Where the heavier nuclei go in He₂H₃⁶⁺ as a piece of the body-centred cubic lattice

Sites 1–5 are fixed at (0,0,0), (0,0,2), (0,2,2), (1,1,1) and (2,2,2), in units of 1.8/√3. Arrangement I has He on 1 and 2; II has He on 1 and 3; III has He on 1 and 4; IV has He on 1 and 5; V has He on 2 and 3; VI has He on 2 and 4. The other sites hold protons. An electron in ℝ³ has H = −½Δ − Σ Zᵢ/rᵢ in atomic units, Zᵢ being the 5 charges and rᵢ its distances to them. How do I, II, III, IV, V and VI rank by the ground energy E, and by E + U with the nuclear repulsion U?

Bounds are rounded outwards (lower ones down, upper ones up). Differences and the percentage come from the printed bounds.

First, each one's point group, its repulsion, and the upper bound from an atomic orbital exp(−Zᵢrᵢ) on the best site:
I (C₁): U = 6/1.8 + 7/√4.32 + 4/√8.64 + 2/3.6 is in [8.61759, 8.61760]. Site 2 feels the potential 1/1.8 + 3/2.08 + 1/2.94 ≈ 2.34, and gives E ≤ −4.33.
II (C₁): U = 6/1.8 + 6/√4.32 + 5/√8.64 + 2/3.6 is in [8.47667, 8.47668]. Site 3 feels the potential 1/1.8 + 2/2.08 + 2/2.94 ≈ 2.20, and gives E ≤ −4.19.
III (C₁): U = 10/1.8 + 4/√4.32 + 3/√8.64 + 2/3.6 is in [9.05623, 9.05624]. Site 4 feels the potential 5/1.8 ≈ 2.78, and gives E ≤ −4.76.
IV (C₂): U = 6/1.8 + 5/√4.32 + 4/√8.64 + 4/3.6 is in [8.21089, 8.21090]. Site 1 feels the potential 1/1.8 + 1/2.08 + 1/2.94 + 2/3.6 ≈ 1.93, and gives E ≤ −3.92.
V (C₂): U = 6/1.8 + 8/√4.32 + 4/√8.64 + 1/3.6 is in [8.82094, 8.82095]. Site 2 is as in I.
VI (C₁): U = 10/1.8 + 5/√4.32 + 3/√8.64 + 1/3.6 is in [9.25958, 9.25959]. Site 4 is as in III.

By Lieb's monotonicity theorem, E can't fall if none of the 10 distances shrinks. No matching of equal nuclei does that for any two of I, II, III, IV, V and VI.

Write E = −k²/2. Relative to −½Δ + k²/2, each k/rᵢ has the eigenvalue 1/n on the nth shell of Sturmians (hydrogen orbitals with exponent k) about its site. Raising these to 1/(N+1) past shell N can only strengthen the attraction, and dropping them only weaken it, so finite matrices enclose E (Birman–Schwinger). The table has these enclosures, and how many of the 15 pairs they order.
N | I | II | III | IV | V | VI | by E | by E+U | time
2 | [−6.75, −2.89] | [−6.73, −2.73] | [−6.79, −3.07] | [−6.73, −2.60] | [−6.76, −2.94] | [−6.79, −3.14] | 0 | 0 | 0.1 s
4 | [−4.91, −4.08] | [−4.79, −3.92] | [−5.14, −4.42] | [−4.71, −3.71] | [−4.95, −4.19] | [−5.18, −4.52] | 0 | 0 | 0.2 s
6 | [−4.65, −4.40] | [−4.48, −4.21] | [−4.95, −4.75] | [−4.30, −3.99] | [−4.72, −4.49] | [−5.01, −4.82] | 11 | 2 | 0.6 s
9 | [−4.575, −4.492] | [−4.392, −4.305] | [−4.893, −4.827] | [−4.19, −4.08] | [−4.650, −4.576] | [−4.955, −4.893] | 14 | 9 | 6.0 s

N = 9 leaves open III/VI in E, and I/II, I/IV, II/III, II/IV, II/V, III/V in E + U. The ground state is invariant under its point group, and the same shells give a floor ρ under the second invariant level. So an invariant Gaussian trial function with variance σ² has Temple's E ≥ ⟨H⟩ − σ²/(ρ − ⟨H⟩).
I: 565 functions (16 s) give E ≤ ⟨H⟩ ≤ −4.541563 and σ² ≤ 0.000222; with ρ = −4.1, E(I) ≥ −4.541563 − 0.000222/0.441563 ≥ −4.54207.
II: 565 functions (20 s) give E ≤ ⟨H⟩ ≤ −4.355990 and σ² ≤ 0.000121; with ρ = −4.11, E(II) ≥ −4.355990 − 0.000121/0.24599 ≥ −4.35649.
III: 565 functions (20 s) give E ≤ ⟨H⟩ ≤ −4.867015 and σ² ≤ 0.000248; with ρ = −4.17, E(III) ≥ −4.867015 − 0.000248/0.697015 ≥ −4.86738.
IV: 295 functions (15 s) give E ≤ ⟨H⟩ ≤ −4.145922 and σ² ≤ 0.000121; with ρ = −3.4, E(IV) ≥ −4.145922 − 0.000121/0.745922 ≥ −4.14609.
V: 295 functions (15 s) give E ≤ ⟨H⟩ ≤ −4.619971 and σ² ≤ 0.000226; with ρ = −3.42, E(V) ≥ −4.619971 − 0.000226/1.199971 ≥ −4.62016.
VI: 565 functions (24 s) give E ≤ ⟨H⟩ ≤ −4.930500 and σ² ≤ 0.000240; with ρ = −4.28, E(VI) ≥ −4.930500 − 0.000240/0.6505 ≥ −4.93087.

With the best bounds above, the differences in E are III − VI in [0.06312, 0.06386], V − III in [0.24685, 0.24741], I − V in [0.07790, 0.07860], II − I in [0.1850, 0.1861] and IV − II in [0.20990, 0.21057]. So VI < III < V < I < II < IV. The widest enclosure is 0.065% of the least difference between VI and IV, 0.78441. The differences in E + U are I − IV in [0.01054, 0.01124], II − I in [0.0441, 0.0452], III − II in [0.06816, 0.06905], V − III in [0.01155, 0.01213] and VI − V in [0.12773, 0.12831]. So IV < I < II < III < V < VI. I beats II and III beats V in spite of more repulsion.